Local energies for hard-core bosons on two squares that share a corner

The bonds ⟨ij⟩ are 1–2, 1–3, 2–4, 3–4, 4–5, 4–6, 5–7, 6–7. N bosons, at most one to a site, have H = Σ [V nᵢnⱼ − t(bᵢ†bⱼ + bⱼ†bᵢ)]. Enclose the lowest eigenvalue E₀ for
  (a) N = 4; t = 2; V = −1
  (b) N = 4; t = 1; V = −1

Bounds are rounded outwards (lower ones down, upper ones up). Percentages come from the rounded numbers as printed.

(a) No off-diagonal element is positive, so by Perron–Frobenius some ground state is nonnegative and has every symmetry. Up to the site permutations (1 7)(2 5 3 6) and (2 3), the amplitudes (with their weights) are ψ₁ on 1111000 (2), ψ₂ on 1110100 (4), ψ₃ on 1110001 (2), ψ₄ on 1101100 (8), ψ₅ on 1101001 (4), ψ₆ on 1100110 (4), ψ₇ on 1100101 (4), ψ₈ on 1001110 (2), ψ₉ on 0111100 (4), ψ₁₀ on 0110110 (1). The weight w counts the configurations that share an amplitude. H is symmetric for the squared norm Σ wψ², and ⟨H⟩ = Σ wψ(Hψ)/Σ wψ². On the amplitudes, H acts as
  (Hψ)₁ = −4ψ₁ − 4ψ₂
  (Hψ)₂ = −2ψ₁ − 2ψ₂ − 2ψ₃ − 4ψ₄
  (Hψ)₃ = −4ψ₂ − 2ψ₃ − 4ψ₅
  (Hψ)₄ = −2ψ₂ − 3ψ₄ − 2ψ₅ − 2ψ₆ − 2ψ₉
  (Hψ)₅ = −2ψ₃ − 4ψ₄ − 2ψ₅ − 4ψ₇ − 2ψ₈
  (Hψ)₆ = −4ψ₄ − ψ₆ − 4ψ₇ − 2ψ₈ − 2ψ₁₀
  (Hψ)₇ = −4ψ₅ − 4ψ₆ − 2ψ₇
  (Hψ)₈ = −4ψ₅ − 4ψ₆ − 2ψ₈ − 4ψ₉
  (Hψ)₉ = −4ψ₄ − 2ψ₈ − 3ψ₉ − 2ψ₁₀
  (Hψ)₁₀ = −8ψ₆ − 8ψ₉
The row sums are −8, −10, −10, −11, −14, −13, −10, −14, −11, −16, so E₀ ≥ −16 (Gershgorin).

For any positive ψ, the lowest level is a weighted average of the entry-by-entry ratios Hψ/ψ, as the overlap of ψ with that nonnegative ground state shows. So the least ratio is a lower bound (Barta), while ⟨H⟩ is an upper bound. ψ = (1, 2, 3, 3, 4, 4, 3, 5, 4, 6) gives Hψ = (−12, −24, −30, −37, −48, −50, −38, −58, −46, −64), with ratios of about −12, −12, −10, −12.33, −12, −12.5, −12.67, −11.6, −11.5, −10.67. The least gives E₀ ≥ −38/3 ≥ −12.6667, and ⟨H⟩ = (−24 − 192 − 180 − 888 − 768 − 800 − 456 − 580 − 736 − 384)/(2 + 16 + 18 + 72 + 64 + 64 + 36 + 50 + 64 + 36) = −2504/211 ≤ −11.8672.

ψ = (4, 7, 9, 11, 15, 15, 12, 18, 13, 19) gives Hψ = (−44, −84, −106, −133, −176, −181, −144, −208, −157, −224), with ratios of about −11, −12, −11.78, −12.09, −11.73, −12.07, −12, −11.56, −12.08, −11.79. The least gives E₀ ≥ −133/11 ≥ −12.0910, and ⟨H⟩ = (−352 − 2352 − 1908 − 11704 − 10560 − 10860 − 6912 − 7488 − 8164 − 4256)/(32 + 196 + 162 + 968 + 900 + 900 + 576 + 648 + 676 + 361) ≤ −11.9128.

Hence −12.0910 ≤ E₀ ≤ −11.9128, a gap of 2.3% of the trial energy's depth below the best unsymmetrized configuration (at −4). Numerically (uncertified) E₀ ≈ −11.9172, so the lower bound has 98% of the slack.

(b) Now
  (Hψ)₁ = −4ψ₁ − 2ψ₂
  (Hψ)₂ = −ψ₁ − 2ψ₂ − ψ₃ − 2ψ₄
  (Hψ)₃ = −2ψ₂ − 2ψ₃ − 2ψ₅
  (Hψ)₄ = −ψ₂ − 3ψ₄ − ψ₅ − ψ₆ − ψ₉
  (Hψ)₅ = −ψ₃ − 2ψ₄ − 2ψ₅ − 2ψ₇ − ψ₈
  (Hψ)₆ = −2ψ₄ − ψ₆ − 2ψ₇ − ψ₈ − ψ₁₀
  (Hψ)₇ = −2ψ₅ − 2ψ₆ − 2ψ₇
  (Hψ)₈ = −2ψ₅ − 2ψ₆ − 2ψ₈ − 2ψ₉
  (Hψ)₉ = −2ψ₄ − ψ₈ − 3ψ₉ − ψ₁₀
  (Hψ)₁₀ = −4ψ₆ − 4ψ₉
The row sums are −6, −6, −6, −7, −8, −7, −6, −8, −7, −8, so E₀ ≥ −8.

ψ = (2, 3, 3, 5, 5, 5, 4, 6, 5, 6) gives Hψ = (−14, −21, −22, −33, −37, −35, −28, −42, −37, −40), with ratios of about −7, −7, −7.33, −6.6, −7.4, −7, −7, −7, −7.4, −6.67. The least gives E₀ ≥ −37/5 = −7.4, and ⟨H⟩ = (−56 − 252 − 132 − 1320 − 740 − 700 − 448 − 504 − 740 − 240)/(8 + 36 + 18 + 200 + 100 + 100 + 64 + 72 + 100 + 36) = −2566/367 ≤ −6.9918.

ψ = (6, 9, 11, 14, 17, 15, 13, 19, 16, 18) gives Hψ = (−42, −63, −74, −99, −118, −106, −90, −134, −113, −124), with ratios of about −7, −7, −6.73, −7.07, −6.94, −7.07, −6.92, −7.05, −7.06, −6.89. The least gives E₀ ≥ −99/14 ≥ −7.0715, and ⟨H⟩ = (−504 − 2268 − 1628 − 11088 − 8024 − 6360 − 4680 − 5092 − 7232 − 2232)/(72 + 324 + 242 + 1568 + 1156 + 900 + 676 + 722 + 1024 + 324) ≤ −7.0074.

Hence −7.0715 ≤ E₀ ≤ −7.0074, a gap of 2.1% of the trial energy's depth below the best unsymmetrized configuration (at −4). Numerically E₀ ≈ −7.0091, so the lower bound has 97% of the slack.